Weighted Anderson clusters for the spin-½ Heisenberg chain of linear tetramers

Each cell n ∈ ℤ has spins aₙ, bₙ, cₙ and dₙ of length ½ (ħ = 1), and

H = Σₙ [aₙ·bₙ + cₙ·dₙ + 0.5 bₙ·cₙ + 0.25 dₙ·aₙ₊₁].

Bound the ground-state energy per cell, e, by sharing each coupling among its copies in a finite cluster, equally and then optimally.

Gaps and percentage ranges come from the printed, rounded bounds, and the ranges are rounded outwards (lower ends down, upper ends up).

If the translates of K add up to H, then e is at least K's lowest level. All bounds are verified and rounded outwards. On the consecutive sites a₁, b₁, c₁, d₁, a₂ (written a₁…a₂), equal shares give

K = a₁·b₁ + c₁·d₁ + (1/2) b₁·c₁ + (1/4) d₁·a₂.

The sectors of K begin at −1.54031 for total spin ½ (5 multiplets), −0.645 for 3/2 (4) and 0.6875 for 5/2 (1). So e ≥ −1.5404.

On a₁…c₂, equal shares give

K = (1/2) (a₁·b₁ + a₂·b₂) + c₁·d₁ + (1/4) (b₁·c₁ + b₂·c₂ + d₁·a₂).

The sectors of K begin at −1.547 for total spin ½ (14 multiplets), −1.053 for 3/2 (14), −0.460 for 5/2 (6) and 0.6875 for 7/2 (1). So e ≥ −1.547.

The lowest multiplet has ⟨a₁·b₁⟩ = −0.74 and ⟨a₂·b₂⟩ = −0.68; ⟨b₁·c₁⟩ = −0.07 and ⟨b₂·c₂⟩ = −0.25. To first order, moving part of a positive coupling to a copy with a higher mean raises the level. Optimizing and rounding gives

K = 0.05 a₁·b₁ + 0.95 a₂·b₂ + c₁·d₁ + 0.25 b₁·c₁ + 0.25 b₂·c₂ + 0.25 d₁·a₂.

The sectors of K begin at −1.533354 for total spin ½, −1.482 for 3/2, −0.490 for 5/2 and 0.6875 for 7/2. So e ≥ −1.53336. This cluster's −1.53328 in the table below uses the shares before rounding.

Matrix-product states of bond dimension χ give e ≤ −1.510 (χ = 2), −1.532826 (χ = 4) and −1.532850 (χ = 8 to 48). For 14 of the 36 clusters tried, picked by their results, the table has the lower bound with equal shares, that level's total spin, and the bound with optimized shares. A gap is the distance to −1.532850 as a fraction of |e| ≈ 1.532850.

cluster | spins | states | equal shares | total spin | gap | optimized | gap | time
a₁…a₂ | 5 | 32 | −1.5404 | ½ | 0.49% | −1.5404 | 0.49% | 0.02 s
d₁…a₃ | 6 | 64 | −1.5352 | 0 | 0.15% | −1.5352 | 0.15% | 0.02 s
a₁…c₂ | 7 | 128 | −1.547 | ½ | 0.92% | −1.53328 | 0.028% | 0.04 s
a₁…d₂ | 8 | 256 | −1.5402 | 0 | 0.48% | −1.53328 | 0.028% | 0.07 s
a₁…a₃ | 9 | 512 | −1.5366 | ½ | 0.24% | −1.532927 | 0.0050% | 0.07 s
a₁…b₃ | 10 | 1024 | −1.5403 | 0 | 0.49% | −1.532927 | 0.0050% | 0.2 s
b₁…c₃ | 10 | 1024 | −1.5367 | 0 | 0.25% | −1.532946 | 0.0063% | 0.2 s
c₁…d₃ | 10 | 1024 | −1.5403 | 0 | 0.49% | −1.532927 | 0.0050% | 0.2 s
d₁…a₄ | 10 | 1024 | −1.53381 | 0 | 0.063% | −1.532910 | 0.0039% | 0.1 s
a₁…c₃ | 11 | 2048 | −1.5412 | ½ | 0.54% | −1.532879 | 0.0019% | 0.2 s
c₁…a₄ | 11 | 2048 | −1.5405 | ½ | 0.50% | −1.532879 | 0.0019% | 0.2 s
b₁…a₄ | 12 | 4096 | −1.5412 | 0 | 0.54% | −1.532873 | 0.0015% | 0.4 s
a₁…a₄ | 13 | 8192 | −1.5354 | ½ | 0.17% | −1.532866 | 0.0010% | 0.6 s
d₁…a₅ | 14 | 16384 | −1.53385 | nearly degenerate | 0.065% | −1.532861 | < 0.001% | 2 s

So −1.532861 ≤ e ≤ −1.532850. The lower bound comes from the row d₁…a₅, by a separate certificate that is not printed. Optimized, a₁…c₂ already beats the −1.53381 of ten spins with equal shares. On a₁…c₃ optimizing gains 0.008321. With the rest kept equal, reweighting aₙ·bₙ and cₙ·dₙ alone recovers 98% of the unrounded gain; bₙ·cₙ alone, 83%; dₙ·aₙ₊₁ alone, 0.1% (separate gains need not add up).

On d₁…a₅, the rounded shares below, listed from left to right, prove e ≥ −1.532897. This cluster's −1.532861 in the table above uses the shares before rounding. At the optimum, some state of the lowest level gives all copies of a term one mean. The means are uncertified.

term | copies' means at equal shares | new shares | common mean at the optimum | trial state
aₙ·bₙ | −0.73, −0.73, −0.73 | 0.14, 0.51, 0.35 | −0.732 | −0.732
cₙ·dₙ | −0.73, −0.73, −0.73 | 0.34, 0.52, 0.14 | −0.732 | −0.732
bₙ·cₙ | −0.11, −0.11, −0.11 | 0.12, 0.26, 0.12 | −0.112 | −0.112
dₙ·aₙ₊₁ | −0.08, −0.04, −0.04, −0.08 | 0.02, 0.1, 0.11, 0.02 | −0.053 | −0.053

The classical energy is −0.6875, so fluctuations deepen it by 122.9 to 123.0%. Linear spin-wave theory gives −1.2913, above [−1.532861, −1.532850].

With coupling J on dₙ·aₙ₊₁, the cluster a₁…c₂ has these rounded best shares. The upper bounds use χ ≤ 16.

J | equal-share bound | shares of aₙ·bₙ | bₙ·cₙ | e ≥ | e ≤
0.125 | −1.540 | 0.05, 0.95 | 0.25, 0.25 | −1.52813 | −1.52795
0.375 | −1.559 | 0.1, 0.9 | 0.3, 0.2 | −1.5430 | −1.5413
0.5 | −1.577 | 0.1, 0.9 | 0.3, 0.2 | −1.5567 | −1.5538
0.75 | −1.633 | 0.1, 0.9 | 0.3, 0.2 | −1.5984 | −1.5917